A ring of 25 squares around 1/4 of a flux quantum

· A B · · ·
C D E F G H
I J K ○ L M
N O P Q R S
T U V W X Y

A flux f = 1/4 threads the hole ○, and the lettered unit squares are field-free, with Neumann walls. Bound the lowest eigenvalue λ₁ of the continuum magnetic Laplacian.

Bounds, including those on the difference between two levels, are rounded outwards (lower ones down, upper ones up). Gaps and that difference come from the printed bounds.

For an upper bound, let ψ have constant modulus, and let its phase change only across the strips from the hole to the outside: F of length 1; LM and QW of length 2; IJK of length 3. They add like resistors, to Σ1/length = 7/3, so λ₁ ≤ (π/2)²/(25×7/3) ≤ 0.0423.

From below, split ψ into its means on the squares and a remainder, which costs at least π². That gives 1/λ₁ ≤ 1/a + 1/π², where a is the lowest level of the squares' graph Laplacian, with the phase π/2 on PQ and VW. Less 0.017, that matrix has these Gaussian pivots:

square | neighbours | diagonal | pivot
A | B D | 1.983 | 1.983
B | A E | 1.983 | 1.479
C | D I | 1.983 | 1.983
D | A C E J | 3.983 | 2.802
E | B D F K | 3.983 | 2.665
F | E G | 1.983 | 1.608
G | F H L | 2.983 | 2.361
H | G M | 1.983 | 1.559
I | C J N | 2.983 | 2.359
J | D I K O | 3.983 | 2.865
K | E J P | 2.983 | 1.897
L | G M R | 2.983 | 2.428
M | H L S | 2.983 | 1.663
N | I O T | 2.983 | 2.417
O | J N P U | 3.983 | 2.869
P | K O Q V | 3.983 | 2.826
Q | P R W | 2.983 | 2.629
R | L Q S X | 3.983 | 3.018
S | M R Y | 2.983 | 1.798
T | N U | 1.983 | 1.435
U | O T V | 2.983 | 1.472
V | P U W | 2.983 | 1.411
W | Q V X | 2.983 | 1.396
X | R W Y | 2.983 | 1.388
Y | S X | 1.983 | 0.00046

All 25 are positive, so a > 0.017 and λ₁ ≥ 0.0169. On Crouzeix–Raviart triangles of diameter h:

h | edges | Liu's bound | linear Ritz | gap/Ritz | time
1 | 163 | 0.0184 | 0.0231 | 20% | 20 ms
1/2 | 626 | 0.0195 | 0.0215 | 9.3% | 50 ms
1/4 | 2452 | 0.02012 | 0.02088 | 3.6% | 80 ms
1/8 | 9704 | 0.02033 | 0.02064 | 1.5% | 0.5 s

Given Liu's bound on a higher level, Lehmann–Goerisch with quartic elements encloses two.

f | graph bound | given | λ₁ | λ₂ | strips' bound
1/10 | 0.00281 | λ₃ ≥ 0.44 | 0.003405 to 0.003406 | 0.2171 to 0.2172 | 3π²/4375 ≤ 0.00677
1/5 | 0.0109 | λ₃ ≥ 0.465 | 0.01334 to 0.01335 | 0.1932 to 0.1934 | 12π²/4375 ≤ 0.0271
1/4 | 0.0169 | λ₃ ≥ 0.48 | 0.02048 to 0.02049 | 0.1787 to 0.1788 | 3π²/700 ≤ 0.0423
3/10 | 0.0238 | λ₃ ≥ 0.495 | 0.02878 to 0.02879 | 0.1636 to 0.1637 | 27π²/4375 ≤ 0.0610
2/5 | 0.0386 | λ₃ ≥ 0.523 | 0.04675 to 0.04676 | 0.1357 to 0.1358 | 48π²/4375 ≤ 0.109
9/20 | 0.0444 | λ₃ ≥ 0.532 | 0.05404 to 0.05405 | 0.1257 to 0.1258 | 243π²/17500 ≤ 0.138
1/2 | 0.0468 | λ₃ ≥ 0.535 | 0.05702 to 0.05704 | 0.1219 to 0.1220 | 3π²/175 ≤ 0.170

At f = 1/2 they avoid crossing by 0.0648 to 0.0650, and the lower quartic state has these probabilities, in percent and uncertified:

  · 4.8 4.0   ·   ·   ·
6.0 5.1 3.5 0.8 0.1 0.5
6.4 5.7 4.5   ○ 1.0 1.1
6.8 6.2 5.2 3.9 2.6 2.2
7.0 6.4 5.5 4.4 3.4 2.9